Delsarte–Yudin bounds for 33 particles on the sphere S⁴ with the Gaussian core exp(−1.5r²)

N = 33 classical particles lie on the unit sphere in ℝ⁵, and r is the chord between two. The energy E sums exp(−1.5r²) over all 528 pairs, and E₀ is its minimum.

Bounds are rounded outwards (lower ones down, upper ones up). Gaps come from the printed bounds, and shares of the gap are rounded so that they add up.

With t = x·y = 1 − r²/2, a pair has f(t) = exp(3t − 3). The zonal polynomials of S⁴ are P₁ = t, P₂ = (5t² − 1)/4, P₃ = (7t³ − 3t)/4, P₄ = (21t⁴ − 14t² + 1)/8, P₅ = (33t⁵ − 30t³ + 5t)/8, P₆ = (429t⁶ − 495t⁴ + 135t² − 5)/64, … By the addition theorem, each structure factor S_k = 1 + (2/33) Σ_pairs P_k(t) is a sum of squares. For h = Σ c_k P_k,
E = 544.5 c₀ − 16.5 h(1) + Σ_pairs (f − h) + 16.5 Σ_(k≥1) c_k S_k,
so E₀ ≥ 544.5 c₀ − 16.5 h(1) if h ≤ f and c₁, c₂, … ≥ 0.

Where should h touch f? The uniform moments are ⟨t^j⟩ = 0, 1/5, 0, 3/35, 0, 1/21, … If S₁ to S_m vanished, a particle's 32 partners would have Σ t^j = 33⟨t^j⟩ − 1 = −1, 28/5, −1, 64/35, −1, 4/7, … up to j = m. Rule m, the Gauss or Radau quadrature for these sums, puts w partners at each root t of a polynomial. As f's derivatives are nonnegative, its Hermite interpolant there is an h ≤ f. Each has c_k ≥ 0, and proves E₀ ≥ 16.5 Σ w f. The last column is the rule's own 1 + Σ w P_(m+1)(t), which no real configuration can make negative. All entries are calculated from the unrounded t and w.
m | polynomial | t (w) | f(t) | lower bound | S_(m+1)
1 | 32t + 1 | −1/32 (32) | 0.04533 | 23.9 | −7.0
2 | (t + 1)(155t − 23) | −1 (5.01), 0.148 (26.99) | 0.002479, 0.07770 | 34.8 | −6.9
3 | 135t² + 20t − 23 | −0.493 (14.37), 0.345 (17.63) | 0.01133, 0.1403 | 43.49 | −1.9
4 | (t + 1)(161t² − 6t − 23) | −1 (1.19), −0.360 (15.91), 0.397 (14.9) | 0.002479, 0.01692, 0.1638 | 44.768 | −0.58
5 | 91t³ + 70t² − 19t − 10 | −0.864 (2.32), −0.313 (15.4), 0.407 (14.29) | 0.003731, 0.01949, 0.1688 | 44.887 | 3.1
At m = 6, the rule has a root outside (−1, 1). Rule 5 has S₇ = 2.1, S₈ = −0.84, S₉ = 0.72, S₁₀ = 1.3, S₁₁ = 1.2.

For an explicit h of degree 5, round the nodes to −0.9, −0.9, −0.3, −0.3, 0.4, 0.4 (doubled where h is tangent). Calculated unrounded and shown to 6 decimals, f's divided differences are
order 0: 0.003346, 0.003346, 0.020242, 0.020242, 0.165299, 0.165299
order 1: 0.010038, 0.02816, 0.060726, 0.207224, 0.495897
order 2: 0.030203, 0.054276, 0.209284, 0.412389
order 3: 0.040122, 0.119236, 0.290151
order 4: 0.060857, 0.131473
order 5: 0.054319
h = 0.003346 + 0.010038(t + 0.9) + 0.030203(t + 0.9)² + 0.040122(t + 0.9)²(t + 0.3) + 0.060857(t + 0.9)²(t + 0.3)² + 0.054319(t + 0.9)²(t + 0.3)²(t − 0.4)
= 0.049447 + 0.147884t + 0.227135t² + 0.241585t³ + 0.169496t⁴ + 0.054319t⁵
= 0.109402 + 0.264354 P₁ + 0.272106 P₂ + 0.166267 P₃ + 0.06457 P₄ + 0.013168 P₅.
Here f − h = (t + 0.9)²(t + 0.3)²(t − 0.4)² f⁽⁶⁾(ξ)/720 ≥ 0, h(1) = 0.889867 and E₀ ≥ 44.88.

Rule 5 violates S₈ ≥ 0. Linear programs go further, with h ≤ f proved in interval arithmetic.
degree | k > 5 held at S_k ≈ 0 | nearest shells t (w) with w ≥ 0.01, uncertified | lower bound | next S_k ≤ −0.002 (k ≤ 20) | seconds
8 | 8 | −0.761 (2.35), −0.301 (14.92), 0.408 (14.21) | 44.8933 | S₉ = −0.29 | 0.1
9 | 8, 9 | −0.647 (2.4), −0.291 (14.28), 0.409 (14.17) | 44.8952 | – | 0.1

The best of 1000 numerical descents has, numerically, 7 kinds of site, with t from −1 to 0.557. Its verified energy gives 44.8952 ≤ E₀ ≤ 44.9921. Random positions average 58.96, so the correlation energy (the amount that the upper bound saves) is 13.97. Relative to the correlation energy, the gap is 151% at degree 1, 73% at 2, 11% at 3, 1.6% at 4, 0.75% at 5, 0.71% at 8 and 0.69% at 9.

Of the remaining gap of 0.0969, Σ (f − h) supplies 40.3% (all shares are uncertified, and from unrounded values). Here the trial's pairs are assigned to the relaxed optimum's nearest shell in t:
r | partners, relaxed | partners, trial | share of gap
1.088 | 14.2 | 15.03 | 35.6%
1.607 | 14.3 | 13.09 | 4.2%
1.815 | 2.40 | 2.91 | 0.3%
1.972 | 1.15 | 0.97 | 0.2%
The S_k supply 59.7%. Forbidding P_k at degree 9 adds the last column to the relative gap. A 0 means zero within the solvers' tolerance.
k | c_k | relaxed S_k | trial S_k | share of gap | loss
1 | 0.265 | 0 | 1.5×10⁻⁵ | 0.1% | 289%
2 | 0.273 | 0 | 9.3×10⁻⁵ | 0.4% | 134%
3 | 0.168 | 0 | 0.00078 | 2.2% | 62%
4 | 0.0658 | 0 | 0.013 | 14.9% | 9.3%
5 | 0.0142 | 0 | 0.094 | 22.6% | 0.82%
6 | 0 | 3.3 | 3.7 | 0% | 0
7 | 0 | 1.6 | 0.15 | 0% | 0
8 | 0.000996 | 0 | 1.1 | 18.6% | 0.054%
9 | 0.000486 | 0 | 0.10 | 0.9% | 0.014%

No slack term can exceed the gap, so a ground state has every r ≥ 0.11 (by interval bounds on the last f − h; the trial's least is 0.942) and S₁ ≤ 0.0969/(16.5c₁) ≤ 0.023, or |Σx| ≤ 0.88.